A sum of squares for the ionic Hubbard model on an open ladder of three rungs

The operator cᵢσ removes an electron of spin σ, with nᵢσ = c†ᵢσcᵢσ and nᵢ = nᵢ↑ + nᵢ↓. Summing over both spins, over all sites and over the bonds 1–2, 1–3, 2–4, 3–4, 3–5, 4–6, 5–6, H = −Σ t(c†ᵢσcⱼσ + h.c.) + Σ U nᵢ↑nᵢ↓ + Σ ε nᵢ. There are N particles. Enclose the lowest eigenvalue E₀ for
  t = 3 on 1–2, 5–6 and 1 elsewhere; U = 4; ε = 1 on sites 3, 4 and 0 elsewhere; N = 6

Bounds are rounded outwards (lower ones down, upper ones up). Percentages come from the rounded numbers as printed.

The aim is to write the energy as a constant plus squares A†A, whose means cannot be negative. H is unchanged by complex conjugation, ↑ ↔ ↓ and the site permutations (1 5)(2 6) and (1 2)(3 4)(5 6). Average the ground state over the group that these generate, and write ≃ between operators that then have equal means. Then H ≃ 4n₃↑ − 24c†₁↑c₂↑ − 16c†₁↑c₃↑ − 4c†₃↑c₄↑ + 16n₁↑n₁↓ + 8n₃↑n₃↓. Take
  A₁ = n₁↓c₁↑ − 2n₄↓c₄↑
    A₁†A₁ = n₁↑n₁↓ + 4n₄↑n₄↓ − (2n₁↓n₄↓c†₁↑c₄↑ + h.c.) ≃ n₁↑n₁↓ + 4n₃↑n₃↓ − 4n₁↑n₄↑c†₁↓c₄↓
  A₂ = 3c₃↑ − 4c₄↑ − 7c₅↑ + 5c₆↑ + 4n₆↓c₆↑
    A₂†A₂ = 9n₃↑ + 16n₄↑ + 49n₅↑ + 25n₆↑ + 56n₆↑n₆↓ − (12c†₃↑c₄↑ + 21c†₃↑c₅↑ − 15c†₃↑c₆↑ − 28c†₄↑c₅↑ + 20c†₄↑c₆↑ + 35c†₅↑c₆↑ − 12n₆↓c†₃↑c₆↑ + 16n₆↓c†₄↑c₆↑ + 28n₆↓c†₅↑c₆↑ + h.c.) ≃ 74n₁↑ + 25n₃↑ − 70c†₁↑c₂↑ − 82c†₁↑c₃↑ + 86c†₁↑c₄↑ − 24c†₃↑c₄↑ + 56n₁↑n₁↓ − 56n₁↑c†₁↓c₂↓ − 32n₁↑c†₁↓c₃↓ + 24n₁↑c†₁↓c₄↓
  A₃ = 4c†₃↑ + c†₄↑ + 12c†₅↑ + 8c†₆↑ − 5n₅↓c†₅↑
    A₃†A₃ = 225 − 16n₃↑ − n₄↑ − 144n₅↑ − 95n₅↓ − 64n₆↑ + 95n₅↑n₅↓ − (4c†₃↑c₄↑ + 48c†₃↑c₅↑ + 32c†₃↑c₆↑ + 12c†₄↑c₅↑ + 8c†₄↑c₆↑ + 96c†₅↑c₆↑ − 20n₅↓c†₃↑c₅↑ − 5n₅↓c†₄↑c₅↑ − 40n₅↓c†₅↑c₆↑ + h.c.) ≃ 225 − 303n₁↑ − 17n₃↑ − 192c†₁↑c₂↑ − 112c†₁↑c₃↑ − 88c†₁↑c₄↑ − 8c†₃↑c₄↑ + 95n₁↑n₁↓ + 80n₁↑c†₁↓c₂↓ + 40n₁↑c†₁↓c₃↓ + 10n₁↑c†₁↓c₄↓
  A₄ = 4c†₃↑ + c†₄↑ + 2n₂↓c†₂↑ − 4n₃↓c†₃↑
    A₄†A₄ = 17 + 4n₂↓ − 16n₃↑ − 16n₃↓ − n₄↑ − 4n₂↑n₂↓ + 16n₃↑n₃↓ − (4c†₃↑c₄↑ + 8n₂↓c†₂↑c₃↑ + 2n₂↓c†₂↑c₄↑ − 4n₃↓c†₃↑c₄↑ − 8n₂↓n₃↓c†₂↑c₃↑ + h.c.) ≃ 17 + 4n₁↑ − 33n₃↑ − 8c†₃↑c₄↑ − 4n₁↑n₁↓ + 16n₃↑n₃↓ − 4n₁↑c†₁↓c₃↓ − 16n₁↑c†₁↓c₄↓ + 8n₃↑c†₃↓c₄↓ + 16n₁↑n₄↑c†₁↓c₄↓
  A₅ = c†₃↑c₄↑ − 4n₃↑n₃↓
    A₅†A₅ = n₄↑ + 16n₃↑n₃↓ − n₃↑n₄↑ − (4n₃↓c†₃↑c₄↑ + h.c.) ≃ n₃↑ + 16n₃↑n₃↓ − n₃↑n₄↑ − 8n₃↑c†₃↓c₄↓
  A₆ = 2n₂↓ − 3c†₂↓c₁↓ + 4n₂↑n₂↓
    A₆†A₆ = 9n₁↓ + 4n₂↓ − 9n₁↓n₂↓ + 32n₂↑n₂↓ − (6c†₁↓c₂↓ + 12n₂↑c†₁↓c₂↓ + h.c.) ≃ 13n₁↑ − 12c†₁↑c₂↑ + 32n₁↑n₁↓ − 9n₁↑n₂↑ − 24n₁↑c†₁↓c₂↓
  (Σn − 6) ≃ −6 + 8n₁↑ + 4n₃↑, whose mean is 0
Let W = 8A₁†A₁ + A₂†A₂ + A₃†A₃ + 2A₄†A₄ + 2A₅†A₅ + A₆†A₆ + 26(Σn − 6), and compare it with the energy term by term:
operator | coefficient in W | in 12H
c†₁↑c₂↑ | −70 − 192 − 12 = −274 | −288
c†₁↑c₃↑ | −82 − 112 = −194 | −192
c†₃↑c₄↑ | −24 − 8 + 2·(−8) = −48 | −48
n₁↑n₁↓ | 8 + 56 + 95 + 2·(−4) + 32 = 183 | 192
n₃↑n₃↓ | 8·4 + 2·16 + 2·16 = 96 | 96
n₃↑ | 25 − 17 + 2·(−33) + 2 + 26·4 = 48 | 48
n₁↑n₄↑c†₁↓c₄↓ | 8·(−4) + 2·16 = 0 | 0
c†₁↑c₄↑ | 86 − 88 = −2 | 0
n₁↑c†₁↓c₄↓ | 24 + 10 + 2·(−16) = 2 | 0
n₁↑c†₁↓c₃↓ | −32 + 40 + 2·(−4) = 0 | 0
n₁↑ | 74 − 303 + 2·4 + 13 + 26·8 = 0 | 0
n₁↑c†₁↓c₂↓ | −56 + 80 − 24 = 0 | 0
n₃↑c†₃↓c₄↓ | 2·8 + 2·(−8) = 0 | 0
n₃↑n₄↑ | 2·(−1) = −2 | 0
n₁↑n₂↑ | −9 | 0
1 | 225 + 2·17 + 26·(−6) = 103 | 0
So 12H ≃ W − 103 − 14c†₁↑c₂↑ + 2c†₁↑c₃↑ + 2c†₁↑c₄↑ + 9n₁↑n₁↓ + 9n₁↑n₂↑ + 2n₃↑n₄↑ − 2n₁↑c†₁↓c₄↓. As ⟨W⟩ ≥ 0 and products of n's have means in [0, 1] and the other terms in [−½, ½], E₀ ≥ (−103 − 7 − 1 − 1 − 1)/12 = −113/12 ≥ −9.4167.

For an upper bound, take the product (unnormalized; a ket lists its sites' occupations 0, ↑, ↓ or 2, and its own creation operators stand in the order of those sites, ↑ before ↓):
  3|20⟩ + 4|↑↓⟩ − 4|↓↑⟩ + 3|02⟩ on sites 1 and 2, with ⟨c†₁↑c₂↑⟩ = ⟨c†₁↓c₂↓⟩ = 12/25, ⟨n₁↑n₁↓⟩ = ⟨n₂↑n₂↓⟩ = 9/50
  2|20⟩ + 5|↑↓⟩ − 5|↓↑⟩ + 2|02⟩ on sites 3 and 4, with ⟨c†₃↑c₄↑⟩ = ⟨c†₃↓c₄↓⟩ = 10/29, ⟨n₃↑n₃↓⟩ = ⟨n₄↑n₄↓⟩ = 2/29, ⟨n₃↑⟩ = ⟨n₃↓⟩ = ⟨n₄↑⟩ = ⟨n₄↓⟩ = 1/2
  3|20⟩ + 4|↑↓⟩ − 4|↓↑⟩ + 3|02⟩ on sites 5 and 6, with ⟨c†₅↑c₆↑⟩ = ⟨c†₅↓c₆↓⟩ = 12/25, ⟨n₅↑n₅↓⟩ = ⟨n₆↑n₆↓⟩ = 9/50
The blocks are created one after another. Between two of them, hopping has mean 0, and densities are independent. This gives −24·(12/25) − 4·(10/29) = −9352/725 from the hopping, 16·(9/50) + 8·(2/29) = 2488/725 from the interaction and 4·(1/2) = 2 from the site terms. So ⟨H⟩ = −5414/725 ≤ −7.4675.

Hence −9.4167 ≤ E₀ ≤ −7.4675, a gap of 15% of the energy that the trial state gains by hopping (12.899). Numerically (uncertified) E₀ ≈ −7.7624, so the lower bound has 85% of the slack.